An expectation value from energy bounds for a three-term power-law potential in three dimensions

(a) A particle in three dimensions has H = −∇² + V with V = r³/2 − r + 10/r² (ħ²/2m = 1). E₀ is its lowest energy with angular momentum ℓ = 1. Enclose ⟨1/r²⟩₀, the average in the eigenstate of energy E₀.
(b) As in (a), with V = r³/2 − r + 14/r² and ℓ = 2.

Bounds are rounded outwards (lower ones down, upper ones up). Gaps and percentages come from the rounded numbers as printed.

(a) Writing ψ = rYf(r), with Y a spherical harmonic, makes f a radial function in 5 dimensions, with ∇²f = f″ + 4f′/r and weight r⁴.

If H + λO ≥ e, then E₀ + λ⟨O⟩₀ ≥ e. With an upper bound on E₀, each sign of λ bounds ⟨O⟩₀ from one side. Here O = 1/r². The state f = r² e^(−a²r²/2) has ⟨rⁿ⁺²⟩/⟨rⁿ⟩ = (n + 9)/(2a²) and ⟨r⟩ = 128/(35√π·a), and kinetic energy 23a²/14. So ⟨H⟩ = 23a²/14 + 64/(7√π·a³) − 128/(35√π·a) + 20a²/7, which has a minimum near a = 1.08, and a = 11/10 gives E₀ ≤ 2783/1400 + 64000/(9317√π) − 256/(77√π) + 121/35 < 7.445. That decimal is used below.

For real W(r), integrating ‖f′ + Wf‖² by parts gives H = A†A + U, with A = d/dr + W and U = V + div W − W², where div W = W′ + 4W/r (it is enough to treat f that vanish near r = 0). As A†A ≥ 0, H ≥ inf U, and a number lies under U if the difference can be written with no negative term.

With λ = 6, V becomes r³/2 − r + 16/r². For W = 9r/5 − 77/40 − 59/(40r),
  div W = 9 − 77/(10r) − 177/(40r²) and W² = 81r²/25 − 693r/100 − 2567/1600 + 4543/(800r) + 3481/(1600r²)
  U = r³/2 − 81r²/25 + 593r/100 + 16967/1600 − 10703/(800r) + 15039/(1600r²)
  r²(U − 457/50) = r⁵/2 − 81r⁴/25 + 593r³/100 + 2343r²/1600 − 10703r/800 + 15039/1600 = (r − 3/2)²[(1/2)r(r − 12/5)² + (659/1000)(r − 5/2)² + r²/1000] + (1/64)(r − 71/25)² + 493/80000 ≥ 0
so H + 6O ≥ 457/50 = 9.14. Hence ⟨O⟩₀ ≥ (457/50 − 7.445)/6 = 113/400 > 0.282.

With λ = −3, V becomes r³/2 − r + 7/r². For W = 5r/3 − 19/12 − 7/(12r),
  div W = 25/3 − 19/(3r) − 7/(4r²) and W² = 25r²/9 − 95r/18 + 9/16 + 133/(72r) + 49/(144r²)
  U = r³/2 − 25r²/9 + 77r/18 + 373/48 − 589/(72r) + 707/(144r²)
  r²(U − 1269/200) = r⁵/2 − 25r⁴/9 + 77r³/18 + 1711r²/1200 − 589r/72 + 707/144 = (r − 4/3)²[(1/2)r(r − 2)² + (5/9)(r − 133/60)² + 119/4050] + 13r/48600 + 49/10800 ≥ 0
so H − 3O ≥ 1269/200 = 6.345. Hence ⟨O⟩₀ ≤ (1269/200 − 7.445)/(−3) = 11/30 < 0.367.

So 0.282 ≤ ⟨1/r²⟩₀ ≤ 0.367, a gap of 45% of the observable's standard deviation (0.191). Numerically (uncertified) ⟨1/r²⟩₀ ≈ 0.3206. On the same scale the lower bound misses it by 20%, and the upper by 24%.

(b) Writing ψ = r²Yf(r), with Y a spherical harmonic, makes f a radial function in 7 dimensions, with ∇²f = f″ + 6f′/r and weight r⁶.

The state f = r² e^(−a²r²/2) has ⟨rⁿ⁺²⟩/⟨rⁿ⟩ = (n + 11)/(2a²) and ⟨r⟩ = 256/(63√π·a), and kinetic energy 43a²/18. So ⟨H⟩ = 43a²/18 + 256/(21√π·a³) − 256/(63√π·a) + 28a²/9, which has a minimum near a = 1.10, and a = 11/10 gives E₀ ≤ 5203/1800 + 256000/(27951√π) − 2560/(693√π) + 847/225 < 9.739. That decimal is used below.

For real W(r), integrating ‖f′ + Wf‖² by parts gives H = A†A + U, with A = d/dr + W and U = V + div W − W², where div W = W′ + 6W/r (it is enough to treat f that vanish near r = 0).

With λ = 5, V becomes r³/2 − r + 19/r². For W = 11r/6 − 2 − 17/(15r),
  div W = 77/6 − 12/r − 17/(3r²) and W² = 121r²/36 − 22r/3 − 7/45 + 68/(15r) + 289/(225r²)
  U = r³/2 − 121r²/36 + 19r/3 + 1169/90 − 248/(15r) + 2711/(225r²)
  r²(U − 2187/200) = r⁵/2 − 121r⁴/36 + 19r³/3 + 3697r²/1800 − 248r/15 + 2711/225 = (r − 5/2)²[(r − 5/3)²(r/2 + 3/152) + (1075/1368)(r − 77/50)²] + (1/32)(r − 4/3)² + 83/28800 ≥ 0
so H + 5O ≥ 2187/200 = 10.935. Hence ⟨O⟩₀ ≥ (2187/200 − 9.739)/5 = 299/1250 > 0.239.

With λ = −5, V becomes r³/2 − r + 9/r². For W = 73r/40 − 41/20,
  div W = 511/40 − 123/(10r) and W² = 5329r²/1600 − 2993r/400 + 1681/400
  U = r³/2 − 5329r²/1600 + 2593r/400 + 3429/400 − 123/(10r) + 9/r²
  r²(U − 1061/128) = r⁵/2 − 5329r⁴/1600 + 2593r³/400 + 907r²/3200 − 123r/10 + 9 = (r − 3/2)²[(r − 5/2)²(r/2 + 10801/17600) + (49/880)(r − 12/7)²] + 9/5120 ≥ 0
so H − 5O ≥ 1061/128 > 8.289. Hence ⟨O⟩₀ ≤ (1061/128 − 9.739)/(−5) = 23199/80000 < 0.290.

So 0.239 ≤ ⟨1/r²⟩₀ ≤ 0.290, a gap of 39% of the observable's standard deviation (0.132). Numerically (uncertified) ⟨1/r²⟩₀ ≈ 0.2624. On the same scale the lower bound misses it by 18%, and the upper by 21%.